Masses 1 and 2 with charges 2 and 1 in a 3D trap, at coupling 0.2

In the 3D continuum (ħ = 1), with no exchange symmetry imposed,
H = p₁²/2 + p₂²/4 + r₁² + r₂²/2 + 0.4/r₁₂.
Bound the lowest energy E.

Final and intermediate bounds are rounded outwards (lower ones down, upper ones up), with their coefficients rounded in the safe direction. Gaps come from the printed bounds.

1. No repulsion. Dropping the positive repulsion leaves independent oscillators, so E ≥ (3/2)(√2 + √2/2) ≥ 3.1819.

2. Tangents. By convexity in r², g/r ≥ 3g/(2d) − gr²/(2d³):
d = 1.5: 0.4/r₁₂ ≥ 0.4 − 0.119r₁₂²/2
The potential is then at least 0.4 + Σ Kᵢⱼrᵢ·rⱼ/2, with K = [1.881, 0.119; 0.119, 0.881].

3. A sum of squares. For symmetric B and the mass matrix M, Σ ‖(∇ⱼ + (Br)ⱼ)ψ‖²/(2mⱼ) ≥ 0 says that the kinetic energy plus r·BM⁻¹Br/2 is at least (3/2)Σ Bᵢᵢ/mᵢ. B = [1.36, 0.06; 0.06, 1.31] leaves
K − BM⁻¹B = [0.0296, −0.0019; −0.0019, 0.01935],
which is diagonally dominant, hence nonnegative. Dropping it, E ≥ 0.4 + (3/2)(1.36 + 1.31/2) = 3.4225.

4. A Gaussian trial state. In exp(−r·Cr/20), ⟨pᵢ²⟩ = 0.15Cᵢᵢ, and each Cartesian component has the covariance 5C⁻¹. A component of rᵢⱼ has the variance σ² = 5(C⁻¹ᵢᵢ + C⁻¹ⱼⱼ − 2C⁻¹ᵢⱼ), and ⟨1/rᵢⱼ⟩ = √(2/π)/σ. Take C = [14, 1; 1, 13], whose leading minors are 14, 181, with C⁻¹ = [13, −1; −1, 14]/181.
Kinetic energy: 0.075(14 + 13/2) = 1.5375
Trap: (15/2)(2·13 + 14)/181 ≤ 1.65746
Repulsion: √(72.4/π)·(0.4/√29) ≤ 0.35658
So E ≤ 1.5375 + 1.65746 + 0.35658 ≤ 3.5516.

Result: 3.4225 ≤ E ≤ 3.5516. The gap is 34.9% of the trial energy's rise above step 1, 0.3697.

Second case. With no exchange symmetry imposed,
H = p₁²/2 + p₂²/4 + r₁² + r₂²/2 + 1/r₁₂.

1. No repulsion. Dropping the positive repulsion leaves independent oscillators, so E ≥ (3/2)(√2 + √2/2) ≥ 3.181.

2. Tangents. By convexity in r², g/r ≥ 3g/(2d) − gr²/(2d³):
d = 1.6: 1/r₁₂ ≥ 0.9375 − 0.245r₁₂²/2
The potential is then at least 0.9375 + Σ Kᵢⱼrᵢ·rⱼ/2, with K = [1.755, 0.245; 0.245, 0.755].

3. A sum of squares. B = [1.31, 0.13; 0.13, 1.2] leaves
K − BM⁻¹B = [0.03045, −0.0033; −0.0033, 0.0181],
which is diagonally dominant, hence nonnegative. Dropping it, E ≥ 0.9375 + (3/2)(1.31 + 1.2/2) ≥ 3.802.

4. A Gaussian trial state. Take C = [13, 2; 2, 12], whose leading minors are 13, 152, with C⁻¹ = [12, −2; −2, 13]/152.
Kinetic energy: 0.075(13 + 12/2) = 1.425
Trap: (15/2)(2·12 + 13)/152 ≤ 1.8257
Repulsion: √(60.8/π)·(1/√29) ≤ 0.8170
So E ≤ 1.425 + 1.8257 + 0.8170 ≤ 4.068.

Result: 3.802 ≤ E ≤ 4.068. The gap is 30.0% of the trial energy's rise above step 1, 0.887.

Third case. With no exchange symmetry imposed,
H = p₁²/2 + p₂²/4 + r₁² + r₂²/2 + 2/r₁₂.

1. No repulsion. As in the last case.

2. Tangents. By convexity in r², g/r ≥ 3g/(2d) − gr²/(2d³):
d = 1.8: 2/r₁₂ ≥ 1.6666 − 0.343r₁₂²/2
The potential is then at least 1.6666 + Σ Kᵢⱼrᵢ·rⱼ/2, with K = [1.657, 0.343; 0.343, 0.657].

3. A sum of squares. B = [1.27, 0.19; 0.19, 1.1] leaves
K − BM⁻¹B = [0.02605, −0.0028; −0.0028, 0.0159],
which is diagonally dominant, hence nonnegative. Dropping it, E ≥ 1.6666 + (3/2)(1.27 + 1.1/2) ≥ 4.396.

4. A Gaussian trial state. Take C = [12, 2; 2, 10], whose leading minors are 12, 116, with C⁻¹ = [10, −2; −2, 12]/116.
Kinetic energy: 0.075(12 + 10/2) = 1.275
Trap: (15/2)(2·10 + 12)/116 ≤ 2.0690
Repulsion: √(46.4/π)·(2/√26) ≤ 1.5074
So E ≤ 1.275 + 2.0690 + 1.5074 ≤ 4.852.

Result: 4.396 ≤ E ≤ 4.852. The gap is 27.3% of the trial energy's rise above step 1, 1.671.